The 6dπ level of NH⁷⁺ at R = 5 bohr

An electron in ℝ³ has H = −½Δ − 7/r_A − 1/r_B in atomic units, with A and B fixed 5 apart. In ξ = (r_A+r_B)/5 and η = (r_B−r_A)/5, 6dπ has axial angular momentum m = 1, 3 nodes in ξ and one node in η. We enclose the 6dπ eigenvalue E.

Bounds are rounded outwards (lower ones down, upper ones up). Gaps and percentages come from the printed numbers, unless stated otherwise.

At R = 0 the level is the 6d state of charge 8, at −8/9. 5pπ and 6dπ never cross, so at large R they end at −49/50 (n = 5 on A) and −49/72 (n = 6 on A), 6dπ with parabolic numbers n₁ = 3, n₂ = 1.

With E = −(2/25)p², 2r_Ar_B(H−E) splits into
X = −∂(ξ²−1)∂ + 1/(ξ²−1) + p²(ξ²−1) − 40ξ on ξ > 1 and Y = −∂(1−η²)∂ + 1/(1−η²) + p²(1−η²) − 30η on |η| < 1.
Let α be X's fourth eigenvalue, and β Y's second. Both grow with p, and they cancel at the p of 6dπ. So any p and λ with α ≥ λ ≥ −β prove E ≥ −(2/25)p², and the reverse inequalities prove the reverse.

For a lower bound take p = 3.18 and λ = −4.9, and put ν = 40/2p = 1000/159 and x = 6.36(ξ−1). Expand in Laguerre functions, f = √x e^(−x/2) Σ cₖLₖ⁽¹⁾(x), whose squared norms go as the binomials C(k+1,1). X is the diagonal 12.72(k+1) − ν(ν−1) − 40, plus D†D with D = x d/dx + x/2 − 841/159, minus 3.18/(x+12.72). D†D is a sum of squares that link neighbouring k. The last term is −1/4 plus more squares, since f²x/(x+12.72) is the minimum of (f−d)² + xd²/12.72 over a second series d with coefficients dₖ. Dropping the squares that reach k ≥ 5 can only lower X + 4.9. It leaves a diagonal tail ≥ 7.70 and this form, exact in the proof and rounded here:
−55.90c₀² − 86.35c₁² − 91.37c₂² − 70.94c₃² − 25.08c₄² + (4.789c₀ + 2c₁)² + 2(3.789c₁ + 3c₂)² + 3(2.789c₂ + 4c₃)² + 4(1.789c₃ + 5c₄)² + 0.25(c₀ − d₀)² + 0.5(c₁ − d₁)² + 0.75(c₂ − d₂)² + (c₃ − d₃)² + 1.25(c₄ − d₄)² + 0.03931(d₀ − d₁)² + 0.1179(d₁ − d₂)² + 0.2358(d₂ − d₃)² + 0.3931(d₃ − d₄)².
Gaussian elimination, here and below on the exact form, gives the pivots 0.289 (d₀), −32.9 (c₀), 0.652 (d₁), −50.7 (c₁), 1.08 (d₂), −39.7 (c₂), 1.58 (d₃), 18.3 (c₃), 1.54 (d₄), 5.77 (c₄). Each negative one counts an eigenvalue under λ, and with 3 negative pivots, α ≥ −4.9.

On series Σ (2l+1)uₗPₗ⁽¹⁾(η) of associated Legendre functions, Y − 4.9 has the form Σ C(l+1,2)[(2l+1)(l²+l−34.9)uₗ² + 30(l+2)(uₗ−uₗ₊₁)² + 10.1124(l+2)(l+3)(uₗ−uₗ₊₂)²/(2l+3)]. Dropping the squares that reach l ≥ 8 leaves a tail ≥ 37.1 and this symmetric 7×7 band matrix:
l | diagonal | to l+1 | to l+2 | pivot
1 | 15.57 | −90 | −24.27 | 15.6
2 | 103.2 | −360 | −86.68 | −417
3 | 524.7 | −900 | −202.2 | 1087
4 | 1832 | −1800 | −386.1 | 1267
5 | 4997 | −3150 | −653.4 | 1964
6 | 10514 | −5040 | – | 3260
7 | 14555 | – | – | 2219
With one negative pivot, β ≥ 4.9 and E ≥ −(2/25)(3.18)² ≥ −0.809.

For an upper bound keep every square, but set the coefficients with k ≥ 5 or l ≥ 8 to zero, which can only raise α and β. At p = 3.15, λ = −5.4 and ν = 400/63, X + 5.4 gives
−56.21c₀² − 87.23c₁² − 93.04c₂² − 73.65c₃² − 29.07c₄² + (4.849c₀ + 2c₁)² + 2(3.849c₁ + 3c₂)² + 3(2.849c₂ + 4c₃)² + 4(1.849c₃ + 5c₄)² + 5(0.8492c₄)² + 0.25(c₀ − d₀)² + 0.5(c₁ − d₁)² + 0.75(c₂ − d₂)² + (c₃ − d₃)² + 1.25(c₄ − d₄)² + 0.03968(d₀ − d₁)² + 0.1190(d₁ − d₂)² + 0.2381(d₂ − d₃)² + 0.3968(d₃ − d₄)² + 0.5952d₄²,
with pivots 0.290 (d₀), −32.7 (c₀), 0.653 (d₁), −50.6 (c₁), 1.09 (d₂), −40.0 (c₂), 1.58 (d₃), 17.4 (c₃), 2.14 (d₄), −2.85 (c₄), so α < −5.4. Y − 5.4 gives Σ C(l+1,2)[(2l+1)(l²+l−35.4)uₗ² + 30(l+2)(uₗ−uₗ₊₁)² + 9.9225(l+2)(l+3)(uₗ−uₗ₊₂)²/(2l+3)]:
l | diagonal | to l+1 | to l+2 | pivot
1 | 13.61 | −90 | −23.81 | 13.6
2 | 94.05 | −360 | −85.05 | −501
3 | 499.5 | −900 | −198.5 | 992
4 | 1778 | −1800 | −378.9 | 1128
5 | 4899 | −3150 | −641.1 | 1444
6 | 11371 | −5040 | – | 1192
7 | 23364 | – | – | −14924
With 2 negative pivots, β < 5.4 and E < −0.793.

Keeping N Laguerre and L Legendre terms, and tuning p, gives these bounds on E. The spreads are the distances between the two bounds on α, and on β, at the true p.
N | L | α spread | β spread | lower | upper | gap/(−E) | time
0 | 0 | – | – | −1.87 | none | – | 6 ms
5 | 3 | 0.1 | 25 | −1.11 | −0.65 | 58% | 9 ms
5 | 5 | 0.1 | 6 | −0.879 | −0.777 | 13% | 10 ms
5 | 7 | 0.1 | 0.4 | −0.8043 | −0.7966 | 0.96% | 8 ms
6 | 9 | 7×10⁻⁵ | 0.003 | −0.798652 | −0.798599 | 0.0066% | 9 ms
6 | 11 | 7×10⁻⁵ | 1×10⁻⁵ | −0.7986048 | −0.7986035 | 0.00016% | 8 ms
8 | 13 | 3×10⁻⁸ | 1×10⁻⁸ | −0.79860423229 | −0.79860423163 | 8.3×10⁻⁸% | 10 ms
The first row, with no squares, solves 16p + 20/p − 400/p² = 64.25. With long cuts but one whole group of squares omitted, the bound is −1.26 without 30(1−η) (58% too low), −1.05 without D†D (31% too low), −0.916 without p²(1−η²) (15% too low) and −0.7998 without the differences of the dₖ (0.15% too low).

Uncertified, the eigenfunctions of X and Y for 6dπ have ⟨ξ⟩ = 2.137, ⟨ξ²⟩ = 5.680, ⟨η⟩ = 0.535 and ⟨η²⟩ = 0.377. So ⟨1/r_A⟩ = (2/5)(2.137 + 0.535)/(5.680 − 0.377) = 0.202, ⟨1/r_B⟩ = (2/5)(2.137 − 0.535)/(5.680 − 0.377) = 0.121. Their unrounded values give ⟨−½Δ⟩ = 0.733 and, by the virial theorem, dE/dR = 0.013.

Changing the number of η nodes from 1, cuts that reach a gap of 0.01% before rounding give:
level | ξ, η nodes | p | N | L | E
5pπ | 3, 0 | 3.7 | 5 | 8 | [−1.0993, −1.0991]
6dπ | 3, 1 | 3.2 | 6 | 9 | [−0.79866, −0.79859]
7fπ | 3, 2 | 2.8 | 7 | 10 | [−0.61804, −0.61802]
8gπ | 3, 3 | 2.5 | 7 | 10 | [−0.50042, −0.50036]
9hπ | 3, 4 | 2.3 | 8 | 11 | [−0.41012, −0.41010]